Weighted Anderson clusters for the spin-(5/2, 1, 1) Heisenberg diamond chain

Each cell n ∈ ℤ has spins aₙ, bₙ and cₙ of lengths 5/2, 1 and 1 (ħ = 1), and

H = Σₙ [aₙ·bₙ + aₙ·cₙ + bₙ·aₙ₊₁ + cₙ·aₙ₊₁ + bₙ·cₙ].

Bound the ground-state energy per cell, e, by sharing each coupling among its copies in a finite cluster, equally and then optimally.

Gaps come from the printed, rounded bounds. A tiny safety margin can put a bound just below a level that is a round number.

If the translates of K add up to H, then e is at least K's lowest level. All bounds are verified and rounded outwards. On the consecutive sites a₁, b₁, c₁, a₂, b₂ (written a₁…b₂), equal shares give

K = (1/2) (a₁·b₁ + a₂·b₂) + a₁·c₁ + b₁·a₂ + c₁·a₂ + b₁·c₁.

The lowest sectors of K begin at −9.259 for total spin 1 (19 multiplets), −11.1502 for 2 (25), −10.165 for 3 (26) and −8.649 for 4 (23). So e ≥ −11.151.

The lowest multiplet has ⟨a₁·b₁⟩ = −2.67 and ⟨a₂·b₂⟩ = −3.28. To first order, moving part of a positive coupling to a copy with a higher mean raises the level. Optimizing and rounding gives

K = a₁·b₁ + a₁·c₁ + b₁·a₂ + c₁·a₂ + b₁·c₁.

The lowest sectors of K begin at −9.000 for total spin 1, −11.00000 for 2, −11.00000 for 3 and −11 for 4. So e ≥ −11.00001. These shares leave b₂ out altogether. This cluster's −11 in the table below was confirmed in exact arithmetic.

Matrix-product states of bond dimension χ give e ≤ −10.008 (χ = 2), −10.518 (χ = 4), −10.620 (χ = 8), −10.628 (χ = 16) and −10.630 (χ = 32 to 48). For 7 of the 10 clusters tried, picked by their results, the table has the lower bound with equal shares, that level's total spin, and the bound with optimized shares. A gap is the distance to −10.630 as a fraction of |e| ≈ 10.630.

cluster | spins | states | equal shares | total spin | gap | optimized | gap | time
a₁…a₂ | 4 | 324 | −11 | 3 | 3.5% | −11 | 3.5% | 0.02 s
b₁…c₂ | 5 | 486 | −11.5 | 3/2 | 8.2% | −11.5 | 8.2% | 0.02 s
a₁…b₂ | 5 | 972 | −11.151 | 2 | 4.9% | −11 | 3.5% | 0.05 s
c₁…a₃ | 5 | 972 | −11.151 | 2 | 4.9% | −11 | 3.5% | 0.05 s
a₁…c₂ | 6 | 2916 | −11.128 | 1 | 4.7% | −11.00001 | 3.5% | 0.08 s
a₁…a₃ | 7 | 17496 | −10.834 | 7/2 | 1.9% | −10.797 | 1.6% | 0.3 s
b₁…c₃ | 8 | 26244 | −11.196 | 1 | 5.3% | −10.947 | 3.0% | 0.9 s

So −10.797 ≤ e ≤ −10.630. The lower bound comes from the row a₁…a₃, whose shares are listed below. The cluster b₁…c₂, which cuts a₁·b₁, a₁·c₁ on the left and b₂·a₃, c₂·a₃ on the right, leaves an optimized gap of 0.870, which is 2.4 times the 0.370 of a₁…b₂, which cuts b₀·a₁, c₀·a₁ on the left and a₂·c₂, b₂·a₃, b₂·c₂ on the right.

On a₁…a₃, the rounded shares below, listed from left to right, prove e ≥ −10.797. At the optimum, some state of the lowest level gives all copies of a term one mean. The means are uncertified.

term | copies' means at equal shares | new shares | common mean at the optimum | trial state
aₙ·bₙ | −3.06, −2.86 | 0.41, 0.59 | −2.949 | −2.908
aₙ·cₙ | −3.06, −2.86 | 0.41, 0.59 | −2.949 | −2.908
bₙ·aₙ₊₁ | −2.86, −3.06 | 0.59, 0.41 | −2.949 | −2.908
cₙ·aₙ₊₁ | −2.86, −3.06 | 0.59, 0.41 | −2.949 | −2.908
bₙ·cₙ | 1.00, 1.00 | 0.5, 0.5 | 1.000 | 1.000

With coupling J on bₙ·cₙ, the cluster a₁…b₂ has these rounded best shares. The upper bounds use χ ≤ 16.

J | equal-share bound | shares of aₙ·bₙ | e ≥ | e ≤
0.25 | −11.887 | 1, 0 | −11.75 | −11.378
0.5 | −11.641 | 1, 0 | −11.5 | −11.128
1.5 | −10.667 | 1, 0 | −10.5 | −10.128
2 | −10.199 | 1, 0 | −10 | −9.628